Lower bounds from smaller clusters, for charges (+2, +1, −1, −1) of masses (5, 3, 3, 1)

Four point charges move in continuous three-dimensional space, with H = Σ pᵢ²/2mᵢ + Σᵢ<ⱼ qᵢqⱼ/rᵢⱼ and ħ = 1. Particles 1 to 4 have charges +2, +1, −1, −1 and masses 5, 3, 3, 1. E is the bottom of the spectrum, at zero total momentum. Labels such as 13 name groups of particles. Bound E by splitting H.

Bounds are rounded outwards (lower ones down, upper ones up). Gaps, and percentages of them, come from the printed numbers.

If H is split into pieces, E is at least the sum of their ground energies. An attraction −g/r with kinetic energy νk²/2, where the momentum k is conjugate to the separation, has the ground energy −g²/(2ν). An isolated pair has ν = 1/mᵢ + 1/mⱼ:
attracting pairs | g | ν | energy alone
13 | 2 | 8/15 | −3.75
14 | 2 | 1.2 | −5/3
23 | 1 | 2/3 | −0.75
24 | 1 | 4/3 | −0.375

Drop the repulsions (12, 34) and divide each particle's kinetic energy equally among its attractions. Rounded down, the pairs get ν₁₃ = 4/15; ν₁₄ = 0.6; ν₂₃ = 1/3; ν₂₄ = 2/3, so E ≥ −½[4/(4/15) + 4/0.6 + 1/(1/3) + 1/(2/3)] ≥ −13.084. Better, particle 1 gives all to 13; 2 gives all to 23; 3 gives all to 13; 4 gives 0.67 to 14 and 0.33 to 24. Then ν₁₃ = 8/15; ν₁₄ = 0.67; ν₂₃ = 1/3; ν₂₄ = 0.33, and E ≥ −½[4/(8/15) + 4/0.67 + 1/(1/3) + 1/0.33] ≥ −9.751.

At zero total momentum p₁ can be eliminated, and any combination Σcₙpₙ with cⱼ − cᵢ = 1 (and c₁ = 0) is conjugate to the separation of i and j. A semidefinite program picks
k₁₃ = 0.47p₂ + p₃ + 0.289p₄, ν₁₃ = 0.51
k₁₄ = 0.217p₂ + 0.082p₃ + p₄, ν₁₄ = 0.955
k₂₃ = −0.81p₂ + 0.19p₃ − 0.169p₄, ν₂₃ = 0.425
k₂₄ = −0.417p₂ − 0.038p₃ + 0.583p₄, ν₂₄ = 0.553
To three decimals, Σνk² is 0.533p₂² + 0.533p₃² + 1.198p₄² + 0.4p₂·p₃ + 0.4p₂·p₄ + 0.4p₃·p₄, and twice the kinetic energy is 0.533p₂² + 0.533p₃² + 1.2p₄² + 0.4p₂·p₃ + 0.4p₂·p₄ + 0.4p₃·p₄. Unrounded, the latter minus the former is positive semidefinite. So E ≥ −½[4/0.51 + 4/0.955 + 1/0.425 + 1/0.553] ≥ −8.097.

A triple can also keep part of a repulsion. Each takes a positive part of the kinetic form, which fixes its three ν (rounded here, with their shares of the isolated values; the rest of each is spent in triples that lack that pair). Its energy is at least inf (hφ)/φ for its Hamiltonian h and any φ > 0 (Barta). Here log φ is a polynomial of 255 terms in compactified distances, and Bernstein expansions verify the infimum. With optimized shares:
134: potential −1.2/r₁₃ − 1.22/r₁₄ + 1/r₃₄, with ν₁₃ = 0.3173 (59%), ν₁₄ = 0.5038 (42%), ν₃₄ = 0.4682 (35%). Its pair 13 alone would have −2.269, and the triple is above −2.3752.
123: potential −0.8/r₁₃ − 1/r₂₃ + 1/r₁₂, with ν₁₃ = 0.2159 (40%), ν₂₃ = 0.3788 (57%), ν₁₂ = 0.1310 (25%). Its pair 13 alone would have −1.482, and the triple is above −1.4909.
124: potential −0.78/r₁₄ − 1/r₂₄ + 1/r₁₂, with ν₁₄ = 0.6910 (58%), ν₂₄ = 1.1295 (85%), ν₁₂ = 0.1561 (29%). Its pair 24 alone would have −0.4427, and the triple is above −0.4603.
No attraction goes to 234. So E ≥ −2.3752 − 1.4909 − 0.4603 ≥ −4.327.

From above, 200 correlated Gaussians give E ≤ −4.257, in ball arithmetic. Relative to that energy:
pieces | E ≥ | gap | seconds
pairs, equal shares | −13.084 | 207% | –
pairs, tuned shares | −9.751 | 129% | –
pairs, mixed momenta | −8.097 | 90% | 0.04
triples | −4.327 | 1.6% | 76
Thus −4.327 ≤ E ≤ −4.257, from the row for triples. Triples close 98% of the gap that pairs leave.

The rest is uncertified. The triples' own trial energies add up to −4.306, so up to about 30% of their gap comes from bounding them, and the rest from the splitting. With the repulsions dropped, the best triples would give about −7.91. In the Gaussian state the repulsion is 0.342 (12) and 0.896 (34), or 32% of the pairs' gap of 3.840. Each triple's mean in that state exceeds its bound. The last column is the loss, relative to |E|, of the best splitting without that triple and its copies.
triple | mean | excess, over all copies | loss without it
134 | −2.3484 | 0.0268 | 28%
123 | −1.4725 | 0.0184 | 24%
124 | −0.4363 | 0.0240 | 14%

The relaxations' optimal ⟨1/r⟩, beside the Gaussian state's:
pairs | coupling | pairs' optimum | triples' optimum | Gaussians
12 | +2 | dropped | 0.33 | 0.171
13 | −2 | 3.92 | 3.6 | 3.68
14 | −2 | 2.09 | 0.96 | 1.01
23 | −1 | 2.35 | 0.39 | 0.171
24 | −1 | 1.81 | 0.49 | 0.205
34 | +1 | dropped | 0.81 | 0.896